Density-matrix bounds for boron trichloride (BCl₃) along its umbrella motion at B, (8e, 8o)

The model geometry is planar D3h, with these bond lengths in Å: each B–Cl 1.74. The three bonds of B make equal angles θ with a plane through it, and are tilted rigidly, at fixed azimuths, to θ = 0°, 10°, 15°, 20°, 25°, 30° and 40°. At each point H is the Coulomb Hamiltonian of 8 electrons in the 8 natural orbitals of a ¹A′ CASSCF/cc-pVDZ solution, with 24 inner orbitals (14 a′, 10 a″) kept full. This finite model is defined by its integrals in double precision, and its lower bounds say nothing about the continuum.

Orbitals at 10° (Cs labels; main atomic weights):
1 (a′): π(B–Cl); Cl2/Cl3 3p 57%, B 2p 20%
2 (a′): σ(B–Cl1); Cl1 3p 59%, B 2p 26%
3 (a″): σ(B–Cl2, B–Cl3); Cl2/Cl3 3p 71%, B 2p 27%
4 (a′): σ(B–Cl); Cl2/Cl3 3p 58%, B 2s 27%
5 (a′): σ*(B–Cl); B 2s 45%, Cl2/Cl3 3p 22%
6 (a″): σ*(B–Cl2, B–Cl3); B 2p 45%, Cl2/Cl3 3p 25%, non-valence 20%
7 (a′): σ*(B–Cl1); B 2p 45%, Cl1 3p 17%, non-valence 20%
8 (a′): π*(B–Cl); B 2p 61%, Cl 3p 23%

E(θ) is H's lowest singlet eigenvalue, in millihartree (mEh) from −1403.308 hartree. The correlation energy will mean its depth below the restricted Hartree–Fock solution of H that is reached from Φ, the closed-shell determinant of these orbitals with most weight in that state. How do the lower bounds hold up along this path, and do MP2 or coupled cluster fall below them?

Energy bounds are rounded outwards (lower ones down, upper ones up), and MP2, CCSD and CCSD(T) energies towards E. The bounds' gaps, and the percentages that follow, come from the printed numbers.

⟨H⟩ is linear in the one- and two-electron density matrices (the moments), so its minimum under conditions that every state obeys is a lower bound, here certified in interval arithmetic. The minimizing moments are called the optimum. With annihilators a, occupations n = a†a and their total N, ⟨B†B⟩ ≥ 0 for any linear combination B of monomials aa (D), a†a† (Q) or a†a (G). For aaa (T1) or a†aa (T2), the three-electron terms cancel in ⟨B†B + BB†⟩ ≥ 0. The moments are spin-invariant, and obey the sum rules ⟨X(N − 8)⟩ = ⟨XS_z⟩ = 0 for X = 1 or a†a.

Full CI gives the trial state Ψ (¹A′), which is numerically exact, so the gaps below are the lower bounds' own slack.
θ | natural occupations | weight of Φ | correlation energy | E ≤
0° | 1.99 1.98 1.98 1.98 0.02 0.02 0.02 0.02 | 0.97 | 55.5 | −71.372
10° | 1.99 1.98 1.98 1.98 0.02 0.02 0.02 0.01 | 0.96 | 56.3 | −56.928
15° | 1.99 1.98 1.98 1.98 0.02 0.02 0.02 0.01 | 0.96 | 57.2 | −37.773
20° | 1.99 1.98 1.98 1.98 0.03 0.02 0.02 0.01 | 0.96 | 58.6 | −8.493
25° | 1.99 1.98 1.98 1.97 0.03 0.02 0.02 0.01 | 0.96 | 60.3 | 34.401
30° | 1.99 1.98 1.98 1.97 0.03 0.02 0.02 0.01 | 0.96 | 62.2 | 97.153
40° | 1.99 1.97 1.97 1.96 0.04 0.03 0.03 0.01 | 0.95 | 68.6 | 334.061

Lower bounds, with each gap as a share of the correlation energy:
θ | DQ | DQG | DQG+T1 | DQG+T1+T2
0° | −366 (531%) | −76.78 (9.7%) | −72.659 (2.3%) | −71.516 (0.26%)
10° | −353 (526%) | −62.38 (9.7%) | −58.255 (2.4%) | −57.074 (0.26%)
15° | −336 (521%) | −43.29 (9.6%) | −39.154 (2.4%) | −37.922 (0.26%)
20° | −310 (515%) | −14.13 (9.6%) | −9.954 (2.5%) | −8.647 (0.26%)
25° | −271 (506%) | 28.57 (9.7%) | 32.830 (2.6%) | 34.239 (0.27%)
30° | −214 (500%) | 91.06 (9.8%) | 95.433 (2.8%) | 96.978 (0.28%)
40° | −7 (497%) | 326.54 (11%) | 331.64 (3.5%) | 333.824 (0.35%)
mean seconds | 0.2 | 0.3 | 0.7 | 5.6

Next is the DQG optimum, uncertified. An eigenvalue is the least value of a condition's mean square over B with coefficients of norm 1 (– if above −10⁻⁵).
θ | DQG gap | largest difference from Ψ's occupations | T1 eigenvalue | T2 eigenvalue | gap closed by T1
0° | 5.408 | 0.0037 | −0.0037 | −0.0065 | 76%
10° | 5.452 | 0.0035 | −0.0036 | −0.0064 | 76%
15° | 5.517 | 0.0034 | −0.0036 | −0.0064 | 75%
20° | 5.637 | 0.0033 | −0.0038 | −0.0065 | 74%
25° | 5.831 | 0.0036 | −0.0040 | −0.0067 | 73%
30° | 6.093 | 0.0042 | −0.0043 | −0.0070 | 72%
40° | 7.521 | 0.0067 | −0.0054 | −0.0085 | 68%

At 10°, Ψ has the leading weights |22220000⟩ 0.965, |22111100⟩ 0.0052, |21211010⟩ 0.0031 (digits are occupations of that point's natural orbitals, in order). The DQG optimum violates T1, for example on orbitals 1 [π(B–Cl)], 4 [σ(B–Cl)] and 8 [π*(B–Cl)]. For B = a₈↑a₄↑a₁↑ (braces are anticommutators), {B†, B} = n₁↑n₄↑n₈↑ + (1−n₁↑)(1−n₄↑)(1−n₈↑) = 1 − n₁↑ − n₄↑ − n₈↑ + n₁↑n₄↑ + n₁↑n₈↑ + n₄↑n₈↑ has the mean 0.0005 in Ψ, but −0.0012 in that optimum. Alone, this inequality gives E ≥ −62.30, closing 1.5% of the gap.

That optimum also violates T2, for example on orbitals 3 [σ(B–Cl2, B–Cl3)], 4 [σ(B–Cl)], 5 [σ*(B–Cl)] and 6 [σ*(B–Cl2, B–Cl3)]. Take B₁ = a†₆↓a₄↑a₃↑ and B₂ = a†₄↓a₅↑a₄↑.
rounded mean of | Ψ | DQG
{B₁†, B₁} = n₃↑n₄↑(1−n₆↓) + (1−n₃↑)(1−n₄↑)n₆↓ = n₆↓ + n₃↑n₄↑ − n₃↑n₆↓ − n₄↑n₆↓ | 0.9777 | 0.9813
{B₂†, B₂} = n₄↑(1−n₄↓)n₅↑ + (1−n₄↑)n₄↓(1−n₅↑) | 0.0028 | −0.0003
{B₁†, B₂} = [n₄↑ + (1−n₄↑)]a†₃↑a†₄↓a₆↓a₅↑ = a†₃↑a†₄↓a₆↓a₅↑ | −0.0268 | −0.0279
The last column's −0.0003 for B₂ is already impossible, and the cross term makes it worse. For B = B₁ + 21B₂, ⟨B†B + BB†⟩ = 0.9813 − 441×0.0003 − 42×0.0279 = −0.3228, against 1.0869 in Ψ. Alone, this 2×2 block gives E ≥ −62.34, closing 0.7% of the gap.

At 40°, where the DQG gap is largest in mEh, Ψ has the leading weights |22220000⟩ 0.948, |22111100⟩ 0.0086, |21211010⟩ 0.0060. The DQG optimum violates T2, for example on orbitals 4 [σ(B–Cl)], 5 [σ*(B–Cl)], 6 [σ*(B–Cl2, B–Cl3)] and 7 [σ*(B–Cl1)]. Take B₁ = a†₆↓a₆↑a₅↑, B₂ = a†₇↓a₇↑a₅↑ and B₃ = a†₄↓a₅↑a₄↑.
rounded mean of | Ψ | DQG
{B₁†, B₁} = n₅↑n₆↑(1−n₆↓) + (1−n₅↑)(1−n₆↑)n₆↓ = n₆↓ + n₅↑n₆↑ − n₅↑n₆↓ − n₆↑n₆↓ | 0.0049 | 0.0037
{B₂†, B₂} = n₅↑n₇↑(1−n₇↓) + (1−n₅↑)(1−n₇↑)n₇↓ | 0.0041 | 0.0028
{B₃†, B₃} = n₄↑(1−n₄↓)n₅↑ + (1−n₄↑)n₄↓(1−n₅↑) | 0.0040 | 0.0008
{B₁†, B₂} = [n₅↑ + (1−n₅↑)]a†₆↑a†₇↓a₇↑a₆↓ = a†₆↑a†₇↓a₇↑a₆↓ | −0.0014 | −0.0014
{B₁†, B₃} = −[n₅↑ + (1−n₅↑)]a†₄↓a†₆↑a₆↓a₄↑ = −a†₄↓a†₆↑a₆↓a₄↑ | −0.0013 | −0.0021
{B₂†, B₃} = −[n₅↑ + (1−n₅↑)]a†₄↓a†₇↑a₇↓a₄↑ = −a†₄↓a†₇↑a₇↓a₄↑ | −0.0009 | −0.0020
For B = B₁ + B₂ + B₃, the last column gives ⟨B†B + BB†⟩ = 0.0037 + 0.0028 + 0.0008 − 2×0.0014 − 2×0.0021 − 2×0.0020 = −0.0037, against 0.0058 in Ψ. Alone, this 3×3 block gives E ≥ 326.59, closing 0.7% of the gap.

That optimum also violates T1, for example on orbitals 1, 4 [σ(B–Cl)] and 8 [σ*(B–Cl)]. For B = a₈↑a₄↑a₁↑, {B†, B} = n₁↑n₄↑n₈↑ + (1−n₁↑)(1−n₄↑)(1−n₈↑) = 1 − n₁↑ − n₄↑ − n₈↑ + n₁↑n₄↑ + n₁↑n₈↑ + n₄↑n₈↑ has the mean 0.0011 in Ψ, but −0.0006 in that optimum. Alone, this inequality gives E ≥ 326.56, closing 0.3% of the gap.

MP2, CCSD (iterated from the CISD amplitudes) and CCSD(T) are floating-point values for the same H, on the restricted Hartree–Fock solution that Φ relaxes to.
θ | HOMO–LUMO gap (hartree) | MP2 | CCSD | CCSD(T)
0° | 0.70 | −61.2 | −70.71 | −71.291
10° | 0.69 | −46.5 | −56.24 | −56.843
15° | 0.68 | −27.0 | −37.05 | −37.684
20° | 0.66 | 2.8 | −7.72 | −8.398
25° | 0.64 | 46.2 | 35.24 | 34.505
30° | 0.63 | 109.7 | 98.09 | 97.267
40° | 0.55 | 348.7 | 335.41 | 334.234
All the values shown lie above the upper bounds, and so above E.

One point's lower bound and another's upper bound enclose E(40°) − E(0°), which the trial energies put at 405.433.
conditions | at least | at most | width over that
DQG | 326.54 − (−71.372) = 397.912 | 334.061 − (−76.78) = 410.841 | 3.2%
DQG+T1 | 331.64 − (−71.372) = 403.012 | 334.061 − (−72.659) = 406.72 | 0.91%
DQG+T1+T2 | 333.824 − (−71.372) = 405.196 | 334.061 − (−71.516) = 405.577 | 0.094%
DQG proves that 0° is the lowest of these points in this orbital space, whereas DQ cannot rule out 10°, 15°, 20°, 25° or 30°.